The order of the low levels of two electrons on charges 3/2, 1/2, 1/2, 1/2 and 1/2 (trigonal bipyramid, R = 2.5 bohr)

Two electrons move in the continuum around fixed point charges: X(1) and X(2) are the poles of a trigonal bipyramid with every edge R, and X(3), X(4) and X(5) go round its equator, where R = 2.5. In atomic units Ĥ = h₁ + h₂ + 1/r₁₂, with h = −∇²/2 − (3/2)/r_X(1) − (1/2)/r_X(2) − (1/2)/r_X(3) − (1/2)/r_X(4) − (1/2)/r_X(5). Energies omit the Coulomb energy among the centres, 6·(1/4)/2.5 + 3·(3/4)/2.5 + (3/4)/4.082 ≈ 1.684. The point group is C3v, with X(1) at (0, 0, 1.46), X(2) at (0, 0, −2.62) and X(3) at (1.44, 0, −0.58) and the others placed by symmetry. Levels are numbered 1¹A₁, 2¹A₁, … in each sector. How much of their order can be proved?

Bounds are rounded outwards (lower ones down, upper ones up). Gaps come from the printed numbers.

The states of h below −0.292 are counted by the eigenvalues above 1 of its Birman–Schwinger kernel. Expanding that in 1425 Sturmians, with a bound on the rest, shows that eigenvalue number 30 is at most 0.97, so there are only 29: 10×a₁ + 9×e + a₂. Gaussian orbitals |i⟩ approximate those, and 4×a₁ + 2×e more allow for correlation. Bounds on their residuals prove h ≥ Σ eᵢ|i⟩⟨i| − 0.292(1 − P), where P projects on all 37. These are the main ones used below, with their radius about the centre of charge, their mean inverse distance from each kind of centre (which shows where they sit) and their e:

orbital | √⟨r²⟩ | ⟨1/r_X(1)⟩ | ⟨1/r_X(2)⟩ | ⟨1/r_X(3)⟩ | e
1a₁ | 1.71 | 1.44 | 0.26 | 0.43 | −1.8733
2a₁ | 2.09 | 0.54 | 0.50 | 0.57 | −1.2677
1e | 2.48 | 0.44 | 0.32 | 0.49 | −0.9934
3a₁ | 3.18 | 0.38 | 0.64 | 0.38 | −0.7956
4a₁ | 3.7 | 0.44 | 0.23 | 0.29 | −0.7449
2e | 3.5 | 0.37 | 0.30 | 0.34 | −0.6550
3e | 3.8 | 0.29 | 0.25 | 0.32 | −0.5863
5a₁ | 4.6 | 0.30 | 0.26 | 0.27 | −0.5756

Without repulsion a configuration has its bare energy, the sum of its e. A state with an electron outside P is only known to lie above −1.8733 − 0.292 = −2.1653, a ceiling on every bound from these orbitals. Bazley's projection restores part of the repulsion: by Cauchy–Schwarz, 1/r₁₂ is at least the operator that is (Q r₁₂ Q)⁻¹ on a set Q of configurations and 0 elsewhere, so that replacement lowers every level. Here Q holds all 1369 products, and the true Ĥ in the same space gives upper bounds (30 s). Each gap is relative to the level's distance below the one-electron ion at −1.873.

level | leading configuration (uncertified) | its bare energy | lower | upper | gap
1¹A₁ | (1a₁)² 79% | −1.8733 − 1.8733 = −3.7466 | −3.048 | −3.012 | 3.2%
1³A₁ | 1a₁ 2a₁ 96% | −1.8733 − 1.2677 = −3.1410 | −2.781 | −2.776 | 0.55%
2¹A₁ | 1a₁ 2a₁ 66% | −1.8733 − 1.2677 = −3.1410 | −2.668 | −2.639 | 3.8%
1³E | 1a₁ 1e 94% | −1.8733 − 0.9934 = −2.8667 | −2.507 | −2.497 | 1.6%
1¹E | 1a₁ 1e 86% | −1.8733 − 0.9934 = −2.8667 | −2.476 | −2.460 | 2.7%
2³A₁ | 1a₁ 3a₁ 87% | −1.8733 − 0.7956 = −2.6689 | −2.374 | −2.365 | 1.8%
3¹A₁ | 1a₁ 3a₁ 67% | −1.8733 − 0.7956 = −2.6689 | −2.330 | −2.306 | 5.5%
3³A₁ | 1a₁ 4a₁ 85% | −1.8733 − 0.7449 = −2.6182 | −2.313 | −2.307 | 1.4%
4¹A₁ | 1a₁ 4a₁ 63% | −1.8733 − 0.7449 = −2.6182 | −2.292 | −2.280 | 2.9%
2³E | 1a₁ 2e 78% | −1.8733 − 0.6550 = −2.5283 | −2.232 | −2.224 | 2.3%
2¹E | 1a₁ 2e 70% | −1.8733 − 0.6550 = −2.5283 | −2.218 | −2.208 | 3.0%
4³A₁ | 1a₁ 5a₁ 76% | −1.8733 − 0.5756 = −2.4489 | −2.208 | −2.203 | 1.5%
3³E | 1a₁ 3e 83% | −1.8733 − 0.5863 = −2.4596 | −2.205 | −2.199 | 1.8%
3¹E | 1a₁ 3e 84% | −1.8733 − 0.5863 = −2.4596 | −2.204 | −2.197 | 2.2%
5¹A₁ | 1a₁ 5a₁ 56% | −1.8733 − 0.5756 = −2.4489 | −2.197 | −2.188 | 2.9%

The same calculation puts every other level at −2.171 or above, so exactly 5·1 + 3·2 + 4·3 + 3·6 = 41 states lie lower, counting each level's spin and spatial degeneracy. The proved order is 1¹A₁ < 1³A₁ < 2¹A₁ < 1³E < 1¹E < 2³A₁ < {3¹A₁, 3³A₁} < 4¹A₁ < 2³E < {2¹E, 4³A₁, 3³E, 3¹E, 5¹A₁}, with chains of overlapping enclosures in braces. Within braces, 2¹E lies below 3³E and 3¹E; 4³A₁ and 3³E lie below 5¹A₁.

Separate Temple–Lehmann bounds with correlated Gaussians narrow 1¹A₁ to [−3.017981, −3.017867], 1³A₁ to [−2.776873, −2.776752] and 1³E to [−2.499820, −2.499203].

Where one configuration makes up at least half of both a triplet and a singlet of the same symmetry, the best of these enclosures test Hund's rule. The means are those of the pure configuration in each spin:

configuration | levels | ⟨r₁₂⟩ | ⟨1/r₁₂⟩ | singlet − triplet | lower level
1a₁ 2a₁ | 1³A₁, 2¹A₁ | 2.94, 2.57 | 0.388, 0.546 | [0.108752, 0.137873] | triplet
1a₁ 1e | 1³E, 1¹E | 2.91, 2.66 | 0.398, 0.476 | [0.023203, 0.039820] | triplet
1a₁ 3a₁ | 2³A₁, 3¹A₁ | 3.80, 3.70 | 0.325, 0.388 | [0.035, 0.068] | triplet
1a₁ 4a₁ | 3³A₁, 4¹A₁ | 3.38, 3.30 | 0.344, 0.417 | [0.015, 0.033] | triplet
1a₁ 2e | 2³E, 2¹E | 3.54, 3.46 | 0.341, 0.380 | [0.006, 0.024] | triplet
1a₁ 5a₁ | 4³A₁, 5¹A₁ | 4.49, 4.47 | 0.269, 0.291 | [0.006, 0.020] | triplet
1a₁ 3e | 3³E, 3¹E | 3.98, 3.98 | 0.289, 0.297 | [−0.005, 0.008] | undecided